Bounds on the spin states of a dimer of σ-, π- and δ-bonded ions with 13 electrons

The cluster has eight orbitals and 13 electrons, with model parameters in eV:
- ion A: orbitals σ, π, π′ and δ at ε = 0, with σ raised by 0.3; U = 4, J = 0.8
- ion B: orbitals σ, π, π′ and δ at ε = −2, with σ raised by 0.3; U = 4, J = 0.8
Each atom has Σ εᵢnᵢ + U Σ nᵢ↑nᵢ↓, plus Kanamori's (U − 5J/2)nᵢnⱼ − 2J Sᵢ·Sⱼ + J(c†ᵢ↑c†ᵢ↓cⱼ↓cⱼ↑ + h.c.) for each pair of its orbitals. The hopping −t Σσ (c†ᵢσ cⱼσ + h.c.) has t = 2 for A(σ)–B(σ); t = 1 for A(π)–B(π) and A(π′)–B(π′); t = 0.25 for A(δ)–B(δ).

E(S) is this finite model's lowest energy with total spin S, measured from 68.2 eV, the rounded minimum without hopping. Which spin is lowest, and how much of the Hilbert space does a proof need?

Bounds are rounded outwards (lower ones down, upper ones up, after a tiny safety margin that can shift even round values). Unless stated otherwise, differences and percentages come from the printed numbers.

Write n(s) for an atom with n electrons and spin s. The atomic multiplets used below are
- A: 5(3/2) at 21.1; 5(1/2) at 23.370 and 26.030; 6(1) at 33.9 and 34.2; 6(0) at 35.331 and 35.5; 7(1/2) at 48.3 and 48.6
- B: 6(1) at 21.9 and 22.2; 6(0) at 23.331 and 23.5; 7(1/2) at 34.3 and 34.6; 8(0) at 48.6

Sort the states of spin S into classes by the multiplet on each atom. If a state's parts have lengths xₖ, then ⟨H⟩ ≥ Σ fₖxₖ² − 2Σ τₖₗxₖxₗ, where fₖ is class k's atomic energy and τₖₗ, for l < k, is the norm of the hopping between two classes. So this comparison matrix's lowest eigenvalue bounds E(S) from below. H also conserves the parity of the electron count in each of {A(σ), B(σ)}, {A(π), B(π)}, {A(π′), B(π′)} and {A(δ), B(δ)}, so each parity sector can have its own matrix, and E(S) is at least the least of their bounds. Numerically a lowest state lies in (even, odd, even, even) for S = 1/2 and (odd, odd, odd, even) for S = 3/2. There the matrix has 18 classes for S = 1/2 and six classes for S = 3/2, of which the table lists the main ones.

class | A B | f | τ to earlier rows, S = 1/2 | τ to earlier rows, S = 3/2 | x² at the bound, S = 1/2 | true weight
1 | 6(1) 7(1/2) | 0 | – | no such state | 0.416 | 0.489
2 | 6(1) 7(1/2) | 33.9 + 34.6 − 68.2 = 0.3 | no such state | – | – | –
3 | 6(1) 7(1/2) | 34.2 + 34.3 − 68.2 = 0.3 | no such state | – | – | –
4 | 6(1) 7(1/2) | 0.6 | – | no such state | 0.027 | 0.001
5 | 5(3/2) 8(0) | 1.5 | no such state | 1.41 to 2, 2.00 to 3 | – | –
6 | 6(0) 7(1/2) | 1.6 | – | no such state | 0.079 | 0.068
7 | 6(0) 7(1/2) | 1.731 | – | no such state | 0.080 | 0.077
8 | 7(1/2) 6(1) | 2 | 0.500 to 1, 0.866 to 6, 2.21 to 7 | no such state | 0.097 | 0.102
9 | 7(1/2) 6(1) | 48.3 + 22.2 − 68.2 = 2.3 | no such state | 1.41 to 2 | – | –
10 | 7(1/2) 6(1) | 48.6 + 21.9 − 68.2 = 2.3 | no such state | 2.00 to 2, 1.41 to 3 | – | –
11 | 7(1/2) 6(0) | 3.6 | 0.866 to 1, 0.500 to 6, 1.27 to 7 | no such state | 0.037 | 0.026
12 | 7(1/2) 6(0) | 3.731 | 2.21 to 1, 0.317 to 4, 1.27 to 6, 0.0630 to 7 | no such state | 0.088 | 0.094
13 | 5(1/2) 8(0) | 3.77 | 2.14 to 1, 0.435 to 4, 1.24 to 6, 0.959 to 7 | no such state | 0.098 | 0.105
14 | 5(1/2) 8(0) | 6.43 | 1.19 to 1, 0.780 to 4, 0.688 to 6, 0.128 to 7 | no such state | 0.018 | 0.013
the rest | … | … | … | … | 0.060 | 0.025

With their entries unrounded, the whole matrices' lowest eigenvalues are at least −2.988 and −2.643. Next, keep all states below a cut in f. Alone they give an upper bound. Keeping their coupling to the rest, whose own block is replaced by floors from its comparison matrix, gives a lower bound. For S = 1/2 the cuts keep 24, 84, 140 and 159 of 168 states. The last row is a verified diagonalization, and the others took 0.4 s in all.

method | E(1/2) | E(3/2)
classes by charge alone | ≥ −3.558 | ≥ −3.012
classes by multiplet | ≥ −3.223 | ≥ −2.643
classes by multiplet and parity | ≥ −2.988 | ≥ −2.643
cut at 1 eV | [−2.988, 0.001] | [−2.643, 0.001]
cut at 3 eV | [−2.743, −0.707] | [−2.643, −2.554]
cut at 6 eV | [−2.726, −2.402] | [−2.643, −2.554]
cut at 10 eV | [−2.726, −2.703] | [−2.643, −2.642]
all states | [−2.7254, −2.7253] | [−2.6426, −2.6425]

For S = 1/2 the multiplet bound in the sector shown misses the last row's upper end by 0.2627 eV, or 9.6% of |E(1/2)|, which measures the gain from hopping. Making the true state's couplings between classes all negative accounts for 90% of the unrounded slack; that part is interference around loops of classes. The ground state is a doublet, and the quartet is 82.7 to 82.9 meV higher. Given its upper bound, the rows down to classes by multiplet already exclude the other spin shown.

With every hopping scaled, the bound by multiplet and parity and a numerical eigenvector give these brackets.

factor | E(1/2) | E(3/2) | width/|E(1/2)|
0.25 | [−0.2092, −0.2038] | [−0.10716, −0.10715] | 2.6%
0.5 | [−0.863, −0.806] | [−0.87704, −0.87703] | 7.1%
1.5 | [−5.460, −4.966] | [−4.50579, −4.50578] | 9.9%
2 | [−8.040, −7.311] | [−6.41231, −6.41230] | 10%